Seven quantum particles joined as a network of 13 bonds: bounds from springs

Seven distinguishable particles of mass 1, except that numbers 5 and 6 have mass 10, move in the three-dimensional continuum at zero total momentum. They are bonded along 13, 16, 17, 23, 25, 27, 34, 45, 46, 47, 56, 57, 67, and H = Σpᵢ²/2mᵢ + Σ_bonds v(r), with ħ = 1. Bound the ground-state energy E for v = −1/r and v = r⁴.

Bounds are rounded outwards (lower ones down, upper ones up), and the constants in their formulas in the safe direction. Percentages come from the printed numbers.

If the kinetic energy is at least Σap², with each p conjugate to its bond, then E is at least the sum of the lowest levels e(a) of ap² + v. The naive split divides each particle's 1/2m equally among its bonds. Any springs kr²/2 on the bonds give a split that wastes nothing: if their ground state has ⟨r²⟩ = (3/2)D on a bond, then a = kD²/2 and p = Σₗ⟨rₗ·r⟩pₗ/⟨r²⟩ (optimized Hall–Post). In the tables D, a and e are rounded down in turn, and sums count each bond of a row. For k = 1 the normal modes' z = ω² solve (10z² − 35z + 14)(10z² − 53z + 50)(z² − 10z + 23) = 0, and are 0.4606, 1.228, 3.039, 3.586, 4.072, 6.414, so Σω = ΣD ≈ 9.974.
bonds | naive a | D | a
13, 23 | 1/6 + 1/6 = 1/3 | 1.03886 | 0.53961
16, 25 | 1/6 + 1/80 = 43/240 | 0.70816 | 0.25074
17, 27 | 1/6 + 1/10 = 4/15 | 0.94465 | 0.44618
34 | 1/6 + 1/8 = 7/24 | 0.99359 | 0.49361
45, 46 | 1/8 + 1/80 = 11/80 | 0.63096 | 0.19905
47 | 1/8 + 1/10 = 9/40 | 0.87582 | 0.38353
56 | 1/80 + 1/80 = 1/40 | 0.29193 | 0.04261
57, 67 | 1/80 + 1/10 = 9/80 | 0.58385 | 0.17044

For v = −1/r, scaling gives e(a) = −0.25/a. The best springs obey k ∝ 1/D^(3/2), solved by iteration (0.07 s) and rounded.
bond | naive e | e at k = 1 | tuned k | D | a | e
13 (×2) | −0.750 | −0.464 | 0.011 | 8.5657 | 0.4035 | −0.620
16 (×2) | −1.396 | −0.998 | 0.031 | 4.3610 | 0.2947 | −0.849
17 (×2) | −0.938 | −0.561 | 0.02 | 5.7836 | 0.3345 | −0.748
34 | −0.858 | −0.507 | 0.014 | 7.3910 | 0.3823 | −0.654
45 (×2) | −1.819 | −1.256 | 0.07 | 2.5285 | 0.2237 | −1.118
47 | −1.112 | −0.652 | 0.034 | 4.0826 | 0.2833 | −0.883
56 | −10.000 | −5.868 | 1 | 0.4290 | 0.0920 | −2.718
57 (×2) | −2.223 | −1.467 | 0.081 | 2.2903 | 0.2124 | −1.178
Summing over bonds gives E ≥ −26.222 (naive), −16.519 (k = 1) and −13.281 (tuned k). Parabolas α + 14.2 kr²/2 that touch v lie above it, so envelope theory gives Σα + (3/2)Σω ≤ −17.691 + 3.130 × √14.2, and E ≤ −5.896. A Gaussian with variances sD has ⟨H⟩ ≤ 0.78246/s − 5.9373/√s, so E ≤ −11.263 at s = 0.0695. Write it as exp(−ρ²/4s). Any function of this hyperradius ρ sees at most −0.17388∇² − 24.122/ρ in 18 dimensions, the operator that reproduces those terms, so E ≤ −11.579.
Thus −13.281 ≤ E ≤ −11.579. Relative to the best upper bound, the three splits fall short by 126%, 43% and 15%, and the envelope misses by 49%. Tuning the springs closes 66% of the gap left at k = 1.

For v = r⁴, scaling gives e(a) ≥ 3.79967 a^(2/3). The best springs obey k ∝ D, solved by iteration (0.07 s) and rounded.
bond | naive e | e at k = 1 | tuned k | D | a | e
13 (×2) | 1.826 | 2.5184 | 1 | 1.06470 | 0.56679 | 2.6023
16 (×2) | 1.207 | 1.5108 | 0.74 | 0.78918 | 0.23043 | 1.4281
17 (×2) | 1.574 | 2.2186 | 0.95 | 1.00879 | 0.48338 | 2.3403
34 | 1.671 | 2.3732 | 0.97 | 1.03632 | 0.52087 | 2.4597
45 (×2) | 1.012 | 1.2953 | 0.69 | 0.73483 | 0.18629 | 1.2393
47 | 1.405 | 2.0057 | 0.91 | 0.96349 | 0.42238 | 2.1390
56 | 0.324 | 0.4635 | 0.37 | 0.39088 | 0.02826 | 0.3525
57 (×2) | 0.885 | 1.1680 | 0.64 | 0.68603 | 0.15060 | 1.0755
Summing over bonds gives E ≥ 16.408 (naive), 22.2646 (k = 1) and 22.3222 (tuned k). Parabolas α + 3.44 kr²/2 that touch v lie below it, so envelope theory gives Σα + (3/2)Σω ≥ −6.344 + 13.699 × √3.44, and E ≥ 19.063. A Gaussian with variances sD has ⟨H⟩ ≤ 3.4249/s + 145.87 s², so E ≤ 22.605 at s = 0.227. Functions of its hyperradius see at most −0.76109∇² + 0.40520 ρ⁴ in 18 dimensions, so E ≤ 22.530.
Thus 22.3222 ≤ E ≤ 22.530. Relative to the best upper bound, the three splits fall short by 27%, 1.2% and 0.92%, and the envelope misses by 15%. Tuning the springs closes 22% of the gap left at k = 1.